A Delsarte–Yudin test of the harmonic frame {0, 1, 2, 3, 4, 6} modulo 8 as a ground state of 1/r³ on ℂP⁵

N = 8 pure states of a system with 6 levels act as classical particles. Unit vectors x and y have the distance r = √(1 − |⟨x,y⟩|²). The energy E sums 1/r³ over all 28 pairs, and E₀ is its minimum. The candidate is the states with amplitudes ω^(ja)/√6, where ω = exp(2πi/8), a runs over 0, 1, 2, 3, 4, 6, and j = 0, …, 7.

Bounds are rounded outwards (lower ones down, upper ones up). Unlike other decimals, differences from a bound (also as percentages) use its printed value, and shares of the slack are rounded so that they add up.

Among the a, the differences 1, 2, …, 4 modulo 8 occur 4, 5, 4, 4 times. So |Σ ω^(ja)|² = 2, 0, 2, 4 for j = 1, …, 4, and dividing by 36 gives the squared overlaps.

With t = |⟨x,y⟩|², a pair has f(t) = 1/(1 − t)^(3/2). The zonal polynomials of ℂP⁵ are P₁ = (6t − 1)/5, P₂ = (28t² − 14t + 1)/15, P₃ = (120t³ − 108t² + 24t − 1)/35, P₄ = (495t⁴ − 660t³ + 270t² − 36t + 1)/70, … Decimals are calculated from unrounded values, and then rounded.
t | partners n | f | P₁ | P₂ | P₃ | P₄
0 | 2 | 1 | −1/5 | 1/15 | −1/35 | 1/70
1/18 | 4 | 1.08952 | −2/15 | 5/243 | 1/1701 | −3209/816480
1/9 | 1 | 1.193243 | −1/15 | −17/1215 | 121/8505 | −181/25515
So E/N = ½ Σ n f = 3.775662. The candidate's structure factors S_k = 1 + Σ n P_k are S₁ = 0, S₂ = 292/243, S₃ = 544/567, S₄ = 41059/40824, so it's a 1-design. Any configuration's S_k are sums of squares, and for h = Σ c_k P_k,
2E/N = 8c₀ − h(1) + Σ n (f − h) + Σ_(k≥1) c_k S_k.
A bound needs h ≤ f and c₁, c₂, … ≥ 0.

Interpolating f at its own 0, 1/18, 1/18, 1/9, 1/9 gives Newton coefficients 1, 1.611368, 2.142849, 2.841302, 3.617781, and h = 1.404734 + 2.860873 P₁ + 3.259605 P₂ + 2.001142 P₃ + 0.5116054 P₄. It proves E₀/N ≥ 0.599, and misses the candidate by (c₂S₂ + c₃S₃ + c₄S₄)/2 ≈ 3.18.

With S₁ = 0 the 7 partners have the mean t = 1/21, so Jensen's inequality suggests a tangent there. At t = 1/21, f = 1.07593 and f′ = 1.694589, so the tangent is h = 1.277667 + 1.412158 P₁. The slack f − h = (t − 1/21)² f⁽²⁾(ξ)/2 is nonnegative, like every derivative of f. Hence E₀/N ≥ (8c₀ − h(1))/2 ≈ (8 × 1.277667 − 2.689825)/2, and
3.76575 ≤ E₀/N ≤ 3.77567.

These bounds differ by 0.00992, which is 0.81% of the 1.22 saved over random positions. Of the slack, 48.1% comes from t = 0, 2.9% from t = 1/18 and 49.0% from t = 1/9. The candidate is not a ground state: numerical descent reaches a verified E/N ≤ 3.76956, which is below the candidate's E/N by 0.00610, or 61% of the gap. So 3.76575 ≤ E₀/N ≤ 3.76956.